Handy–Bessis bounds for the asymmetric double well x⁴ − 0.5x³ − 8x² + 0.5x

A particle on the whole line has H = p² + V, with V = x⁴ − 0.5x³ − 8x² + 0.5x and ħ = 2m = 1. V has a local minimum of −19.5 at x ≈ 2.18; a local minimum of −13.4 at x ≈ −1.84; a local maximum of 0.00780 at x ≈ 0.0312. Bound the lowest level, E₀.

Bounds, including derived ones, are rounded outwards (lower ones down, upper ones up). Widths come from the printed numbers.

The lowest state has no node, so μₜ = ∫xᵗψ dx are the moments of a positive measure. For a test function h, (H − E)h = R with
  R = −h″ + (x⁴ − 0.5x³ − 8x² + 0.5x − E)h.
At E = E₀, ∫Rψ dx = 0. Taking h = xᵗ gives
  μₜ₊₄ − 0.5μₜ₊₃ − 8μₜ₊₂ + 0.5μₜ₊₁ − Eμₜ − t(t − 1)μₜ₋₂ = 0
With μ₀ = 1, in terms of E, μ₁, μ₂ and μ₃,
  μ₄ = E − 0.5μ₁ + 8μ₂ + 0.5μ₃
  μ₅ = 0.5E − 0.25μ₁ + Eμ₁ + 3.5μ₂ + 8.25μ₃
  μ₆ = 2 + 8.25E − 4.125μ₁ + 0.5Eμ₁ + 65.75μ₂ + Eμ₂ + 7.625μ₃
  μ₇ = (16 + 122E + 35μ₁ + 132Eμ₁ + 910μ₂ + 8Eμ₂ + 1113μ₃ + 16Eμ₃)/16

Their Hankel matrix must be positive. For instance,
  μ₂μ₄ − μ₃² = Eμ₂ − 0.5μ₁μ₂ + 8μ₂² + 0.5μ₂μ₃ − μ₃² ≥ 0
Where that fails, some h has R > 0, which the integral above forbids at E₀. At E = −17.5,
  h = x⁶ − 20x⁴ − 10x³ + 190x² − 200x + 86
  h″ = 30x⁴ − 240x² − 60x + 380
  R = x¹⁰ − 0.5x⁹ − 28x⁸ + 0.5x⁷ + 372.5x⁶ − 225x⁵ − 1719x⁴ + 1477x³ + 2777x² − 3397x + 1125
R is positive, with minimum 0.93 at x ≈ 2.20. As h > 0 too, the local energy E + R/h exceeds E, and E₀ > −17.5 (Barta).
At E = −14,
  h = x⁸ − 5x⁷ − 16x⁶ + 110x⁵ + 20x⁴ − 906x³ + 1773x² − 1428x + 474
  h″ = 56x⁶ − 210x⁵ − 480x⁴ + 2200x³ + 240x² − 5436x + 3546
  R = x¹² − 5.5x¹¹ − 21.5x¹⁰ + 158.5x⁹ + 104.5x⁸ − 1874x⁷ + 1841x⁶ + 6693.5x⁵ − 12689x⁴ − 2810.5x³ + 20076x² − 14319x + 3090
R is positive, with minimum 0.96 at x ≈ 1.63. Here h changes sign at x ≈ 1.21 and 3.03. Kept only where h < 0, so that hR < 0, the test function is a trial state of energy below E, so E₀ < −14.
The table has the best bounds found as more moments are used, each with an exactly checked h. Diagonalization guides the search for E. The interval's width is relative to the first excitation energy, E₁ − E₀ ≈ 5.78.

moments up to | matrix size | E₀ | width | seconds
x⁴ | 3 | ≥ −19.6 | — | 0.02
x⁶ | 4 | ≥ −19.6 | — | 0.02
x⁸ | 5 | ≥ −17.2 | — | 0.02
x¹⁰ | 6 | [−17.0, 0.4] | 3.0 | 0.04
x¹² | 7 | [−16.9, −14.2] | 0.47 | 0.03
x¹⁴ | 8 | [−15.87, −14.2] | 0.29 | 0.03
x¹⁶ | 9 | [−15.82, −15.18] | 0.11 | 0.04
x²⁰ | 11 | [−15.55, −15.34] | 0.036 | 0.06
x²⁴ | 13 | [−15.512, −15.466] | 0.0080 | 0.09
x²⁸ | 15 | [−15.493, −15.4820] | 0.0019 | 0.1
x³² | 17 | [−15.4863, −15.4841] | 3.8×10⁻⁴ | 0.2
x⁴⁰ | 21 | [−15.48563, −15.485539] | 1.6×10⁻⁵ | 0.3

Any positive factor may multiply both the measure and the test function, which changes the recursion. With moments up to x²⁰, and factors scaled to the diagonalized state's size:

factor | E₀ | width
exp(−0.02x²) | [−15.55, −15.36] | 0.033
exp(−0.06x²) | [−15.55, −15.38] | 0.029
exp(−0.14x²) | [−15.56, −15.43] | 0.022

With the factor exp(−0.14x²),
  R = −h″ + 0.56xh′ + (x⁴ − 0.5x³ − 8.0784x² + 0.5x + 0.28 − E)h
  μₜ₊₄ − 0.5μₜ₊₃ − 8.0784μₜ₊₂ + 0.5μₜ₊₁ + [0.28(2t + 1) − E]μₜ − t(t − 1)μₜ₋₂ = 0

moments up to | E₀ with this factor | width | seconds
x⁴ | ≥ −19.7 | — | 0.01
x⁶ | [−19.0, 0.6] | 3.4 | 0.02
x⁸ | [−17.6, −0.4] | 3.0 | 0.03
x¹⁰ | [−16.4, −1.2] | 2.6 | 0.03
x¹² | [−16.4, −13.7] | 0.47 | 0.03
x¹⁴ | [−16.1, −14.9] | 0.21 | 0.04
x¹⁶ | [−15.63, −15.12] | 0.088 | 0.05
x²⁰ | [−15.56, −15.43] | 0.022 | 0.07
x²⁴ | [−15.503, −15.476] | 0.0047 | 0.09
x²⁸ | [−15.4873, −15.4819] | 9.3×10⁻⁴ | 0.1
x³² | [−15.48604, −15.4850] | 1.8×10⁻⁴ | 0.2
x⁴⁰ | [−15.485580, −15.485545] | 6.1×10⁻⁶ | 0.3

Let E* be the lowest level for V = x⁴ − 0.5x³ − 4x² + 0.5x. With test functions exp(−0.14x²) h,
  R = −h″ + 0.56xh′ + (x⁴ − 0.5x³ − 4.0784x² + 0.5x + 0.28 − E)h
  μₜ₊₄ − 0.5μₜ₊₃ − 4.0784μₜ₊₂ + 0.5μₜ₊₁ + [0.28(2t + 1) − E]μₜ − t(t − 1)μₜ₋₂ = 0
  μ₄ = (−350 + 1250E − 625μ₁ + 5098μ₂ + 625μ₃)/1250
  μ₅ = (−350 + 1250E − 2725μ₁ + 2500Eμ₁ + 3848μ₂ + 10821μ₃)/2500
  μ₆ = (2462650 + 13526250E − 8075625μ₁ + 1562500Eμ₁ + 50009208μ₂ + 3125000Eμ₂ + 11573125μ₃)/3125000
At E = −3.3,
  h = x⁶ − 16x⁴ + 80x² − 50x + 52
  h′ = 6x⁵ − 64x³ + 160x − 50
  h″ = 30x⁴ − 192x² + 160
  R = x¹⁰ − 0.5x⁹ − 20.0784x⁸ + 8.5x⁷ + 152.1944x⁶ − 98x⁵ − 372.392x⁴ + 217.92x³ + 330.9232x² − 181x + 26.16
R is positive, with minimum 3.0 at x ≈ 1.61. Also h > 0, so E* > −3.3.
At E = 2,
  h = x² − 4
  h′ = 2x
  h″ = 2
  R = x⁶ − 0.5x⁵ − 8.0784x⁴ + 2.5x³ + 15.7136x² − 2x + 4.88
R is positive, with minimum 1.2 at x ≈ 2.14. Here h changes sign at x ≈ ±2.00, so E* < 2.
Moments up to x⁴⁰ put E* in [−2.2844443, −2.2844376], and E* − E₀ in [13.2011007, 13.2011424].